7 repelling beads joined by 11 springs

Classical beads a to g move in three dimensions. Each of the springs ab, ae, bc, be, bf, cd, cf, de, df, ef, fg has the energy r²/2, and each of the 21 pairs of beads adds 1/r², r being their distance. Springs can cross. Enclose the lowest energy E₀.

Bounds are rounded outwards (lower ones down, upper ones up), the best c down, and energies in other dimensions up. Gaps come from the printed bounds.

For any w > 0, 1/r² ≥ m(w) − wr²/2 with m = √(2w), and equality at w = 2/r⁴. Giving each pair a weight w leaves Σ m(w) plus a quadratic form in the positions, with the matrix Ω = L − L(w), where L is the springs' graph Laplacian and L(w) that of the weights. So Ω ⪰ 0 proves E₀ ≥ Σ m(w).

Equal weights. The degrees are 2, 4, 3, 3, 4, 5, 1, and det(λ − L) = λ(λ² − 9λ + 19)(λ⁴ − 13λ³ + 55λ² − 86λ + 42). Its lowest nonzero root, 0.9217, must cover the eigenvalue 7w of L(w), so w = 0.1316 (rounded down) and E₀ ≥ 10.77.

Paths. There are 11, 9, 1 pairs at graph distances D = 1, 2, 3. Try w = c/D⁴. By Cauchy–Schwarz a pair's r² is at most D times the sum of r² along a shortest path, so it loads each spring there by c/D³, shared equally among such paths. The loads, divided by c, are
fg: 1 + 4/8 + 1/27 = 1.537
bf ef: 1 + (11/6)/8 + (1/2)/27 = 1.2477
bc de: 1 + (5/3)/8 = 1.2083
ab ae: 1 + (3/2)/8 + (1/2)/27 = 1.206
cf df: 1 + (4/3)/8 = 1.1667
be cd: 1 + (2/3)/8 = 1.0833
Loads up to 1 keep Ω ⪰ 0, so c ≈ 0.6506. The unrounded c gives m ≈ 1.1407, 0.2852, 0.1267 and E₀ ≥ 15.24. Testing Ω directly allows c = 0.7497, for 16.36.

Free weights. E is convex in the Gram matrix of the beads, so its minimum in 6 dimensions is easy to find, and its unrounded distances give the best w, here rounded down.
pairs | D | r | w | m
ab ae | 1 | 1.266 | 0.778 | 1.24740
bc de | 1 | 1.286 | 0.731 | 1.20913
be | 1 | 1.190 | 0.998 | 1.41280
bf ef | 1 | 1.282 | 0.741 | 1.21737
cd | 1 | 1.252 | 0.812 | 1.27436
cf df | 1 | 1.231 | 0.87 | 1.31909
fg | 1 | 1.364 | 0.578 | 1.07517
ac ad | 2 | 2.421 | 0.0582 | 0.34117
af | 2 | 2.200 | 0.0853 | 0.41304
bd ce | 2 | 1.773 | 0.202 | 0.63561
bg eg | 2 | 2.479 | 0.0529 | 0.32527
cg dg | 2 | 2.363 | 0.0641 | 0.35805
ag | 3 | 3.322 | 0.0164 | 0.18111
Ω has the diagonal 0.226, 0.497, 0.263, 0.263, 0.497, 1.115, 0.172, and exact elimination finds only the positive pivots 0.226, 0.279, 0.09, 0.006, 0.008, 0.003. So E₀ ≥ 17.6626. Weights of 14 digits (<0.01 s) give 17.670943, and with the best of 150 descents in 3D,
17.670943 ≤ E₀ ≤ 17.670944.

Relative to the upper bound, the gap is 39% with equal weights, 14% with paths, 7.4% with the best c and under 0.0001% with free weights. The relaxed optimum spans 3 dimensions (numerically), with Σx² = 6.57, 2.65, 1.49 along its principal axes. The best energies found in 1D (25.0172) and in 2D (18.7259) obey the same bound.